Quantum free energy of two coupled double wells at T = 1/3

With ħ and Boltzmann's constant 1, H = (p_x² + p_y²)/2 + V on the whole plane, and V = −2x² − (1/2)xy − 2y² + x⁴ + y⁴. Bound F = −T ln Z, where Z = tr e^(−H/T).

Bounds are rounded outwards (lower ones down, upper ones up), and the gaps between them come from the printed numbers, unless stated otherwise.

Take a Gaussian state centred at 0 with covariances [5/11, 1/11; 1/11, 5/11] in position and [7/11, −1/11; −1/11, 7/11] in momentum. By Wick, ⟨x⁴⟩ = 75/121, ⟨y⁴⟩ = 75/121, ⟨x²⟩ = 5/11, ⟨xy⟩ = 1/11 and ⟨y²⟩ = 5/11, so ⟨H⟩ = 7/11 + 75/121 + 75/121 − 10/11 − 1/22 − 10/11 = 3/242. The covariances' product has eigenvalues (n + ½)² = 32/121, 36/121, and those Bose occupations give the entropy S = Σ[(n + 1)ln(n + 1) − n ln n] ≈ 0.2619. Any state has ⟨H⟩ − TS ≥ F (Gibbs–Bogoliubov), so F ≤ −0.0749.

Oscillator states |n,m⟩ of frequencies 6/5 and 6/5 have ⟨H⟩ = (25/24)n² + (25/24)m² − (1/40)n − (1/40)m − 1/40, whose lowest values are −0.025, 0.992, 0.992, 2.008, 4.092, 4.092. By Peierls's inequality their Boltzmann factors sum to at most Z, so all those with n, m ≤ 17 together give F ≤ −0.0558.

From below, V = (4/11)x² − (1/2)xy + (4/11)y² − 338/121 + P with P = (x² − 13/11)² + (y² − 13/11)² ≥ 0. Dropping P lowers every level, and leaves a harmonic well with floor −338/121, Hessian [8/11, −1/2; −1/2, 8/11] and ω² = 5/22, 27/22. The floor plus Σ T ln(2 sinh(ω/2T)), about −2.7934 + 0.1472 + 0.5417, gives F ≥ −2.1045.

Golden–Thompson, tr e^(A+B) ≤ tr e^A e^B, puts F above its classical value: Z ≤ (T/2π) ∫e^(−V/T). The first factor is 0.05305, and interval arithmetic puts the integral at most 1071.4, so F ≥ −1.3468.

Jensen's inequality for paths about their centroid (Feynman–Hibbs) smears V with variance 1/(12T) = 1/4 into x⁴ + y⁴ − (1/2)x² − (1/2)xy − (1/2)y² − 5/8. The same formula then bounds Z from below, with an integral of at least 27.458, so F ≤ −0.1253.

Another split, picked for its gap in a larger basis, is V = 2x² − (1/2)xy + 2y² − 8 + P with P = (x² − 2)² + (y² − 2)². Now keep P, and let Π project on the harmonic well's states of few quanta. The levels of ΠHΠ bound F from above. Replacing P by the smaller PΠ(ΠPΠ)⁻¹ΠP (Bazley–Fox) bounds it from below, and changes only finitely many harmonic levels, so the rest sum exactly. Gaps are relative to the estimated mean energy above V's minimum, Δ ≈ 2.35.
quanta | states | F ≥ | F ≤ | gap/Δ | time
1 | 3 | −2.597 | 0.288 | 123% | <0.01 s
2 | 6 | −1.108 | −0.234 | 37% | <0.01 s
4 | 15 | −0.436 | −0.344 | 3.9% | <0.01 s
6 | 28 | −0.394 | −0.376 | 0.77% | 0.01 s
8 | 45 | −0.3885 | −0.3850 | 0.15% | 0.01 s
12 | 91 | −0.38724 | −0.38705 | 0.0081% | 0.04 s
16 | 153 | −0.3871778 | −0.3871684 | 0.00040% | 0.09 s
22 | 276 | −0.3871749 | −0.3871746 | 1.3×10⁻⁵% | 0.2 s
With 28 states the first levels lie in [−0.32, −0.30], [0.20, 0.26], [0.77, 0.81], [1.22, 1.27], [2.36, 2.41], [2.46, 2.55]. With the first split, 45 states would leave an unrounded gap of 16% of Δ. That split's harmonic bound beats the first row's lower bound.

These are the bounds on F over a range of temperatures, with each simple method's parameters chosen anew.
T | harmonic: F ≥ | classical: F ≥ | 276 states | Gaussian: F ≤ | Peierls: F ≤ | Hibbs: F ≤
2/3 | −2.544 | −1.291 | [−0.700, −0.699] | −0.273 | −0.322 | −0.603
1/3 | −2.105 | −1.347 | [−0.388, −0.387] | −0.074 | −0.055 | −0.125
1/6 | −1.990 | −1.684 | [−0.320, −0.319] | −0.051 | −0.029 | 0.239
1/12 | −1.965 | −1.990 | [−0.314, −0.313] | −0.051 | −0.030 | 2.588